9 repelling beads joined by 13 springs

Classical beads a to i move in three dimensions. Each of the springs ab, ag, ah, ai, bc, cd, ch, de, dg, ef, fg, fh, fi has the energy r²/2, and each of the 36 pairs of beads adds 1/r³, r being their distance. Springs can cross. Enclose the lowest energy E₀.

Bounds are rounded outwards (lower ones down, upper ones up), the best c down, and energies in other dimensions up. Gaps come from the printed bounds.

For any w > 0, 1/r³ ≥ m(w) − wr²/2 with m = (5/2)(w/3)^(3/5), and equality at w = 3/r⁵. Giving each pair a weight w leaves Σ m(w) plus a quadratic form in the positions, with the matrix Ω = L − L(w), where L is the springs' graph Laplacian and L(w) that of the weights. So Ω ⪰ 0 proves E₀ ≥ Σ m(w).

Equal weights. The degrees are 4, 2, 3, 3, 2, 4, 3, 3, 2, and det(λ − L) = λ(λ − 3)(λ − 5)(λ³ − 8λ² + 19λ − 13)(λ³ − 10λ² + 27λ − 21). Its lowest nonzero root, 1.1981, must cover the eigenvalue 9w of L(w), so w = 0.1331 (rounded down) and E₀ ≥ 13.88.

Paths. There are 13, 18, 5 pairs at graph distances D = 1, 2, 3. Try w = c/D⁵. By Cauchy–Schwarz a pair's r² is at most D times the sum of r² along a shortest path, so it loads each spring there by c/D⁴, shared equally among such paths. The loads, divided by c, are
cd: 1 + 4/16 + 1/81 = 1.2623
ag fh: 1 + (10/3)/16 + (13/12)/81 = 1.2217
ab ef: 1 + 3/16 + (13/12)/81 = 1.2009
ch dg: 1 + 3/16 + (11/12)/81 = 1.1988
ai fi: 1 + (7/3)/16 + (3/2)/81 = 1.1644
ah fg: 1 + (7/3)/16 + (5/6)/81 = 1.1561
bc de: 1 + 2/16 + (19/12)/81 = 1.1445
Loads up to 1 keep Ω ⪰ 0, so c ≈ 0.7922. The unrounded c gives m ≈ 1.1245, 0.1406, 0.0416 and E₀ ≥ 17.35. Testing Ω directly allows c = 0.8764, for 18.44.

Free weights. E is convex in the Gram matrix of the beads, so its minimum in 8 dimensions is easy to find, and its unrounded distances give the best w, here rounded down.
pairs | D | r | w | m
ab ef | 1 | 1.350 | 0.669 | 1.0161
ag fh | 1 | 1.364 | 0.635 | 0.9848
ah fg | 1 | 1.338 | 0.698 | 1.0423
ai fi | 1 | 1.342 | 0.689 | 1.0342
bc de | 1 | 1.332 | 0.716 | 1.0583
cd | 1 | 1.372 | 0.617 | 0.9679
ch dg | 1 | 1.344 | 0.685 | 1.0306
ac df | 2 | 1.825 | 0.148 | 0.4110
ad cf | 2 | 2.214 | 0.0564 | 0.2304
af | 2 | 1.674 | 0.228 | 0.5326
bd ce | 2 | 2.321 | 0.0445 | 0.1998
bg eh | 2 | 2.109 | 0.0719 | 0.2665
bh eg | 2 | 1.794 | 0.161 | 0.4323
bi ei | 2 | 2.674 | 0.0219 | 0.1306
cg dh | 2 | 1.922 | 0.114 | 0.3514
gh | 2 | 1.847 | 0.139 | 0.3958
gi hi | 2 | 1.822 | 0.149 | 0.4126
ae bf | 3 | 2.687 | 0.0214 | 0.1288
be | 3 | 3.278 | 0.00793 | 0.0710
ci di | 3 | 2.849 | 0.0159 | 0.1078
Ω has the diagonal 0.855, 0.286, 0.603, 0.603, 0.286, 0.855, 0.347, 0.347, 0.248, and exact elimination finds only the positive pivots 0.855, 0.158, 0.253, 0.221, 0.06, 0.01, 0.003, 0.003. So E₀ ≥ 19.642. Weights of 14 digits (<0.01 s) give 19.655302, and with the best of 150 descents in 3D,
19.655302 ≤ E₀ ≤ 19.655303.

Relative to the upper bound, the gap is 29% with equal weights, 12% with paths, 6.2% with the best c and under 0.0001% with free weights. The relaxed optimum spans 3 dimensions (numerically), with Σx² = 7.46, 6.37, 1.96 along its principal axes. The best energies found in 1D (44.9746) and in 2D (21.7663) obey the same bound.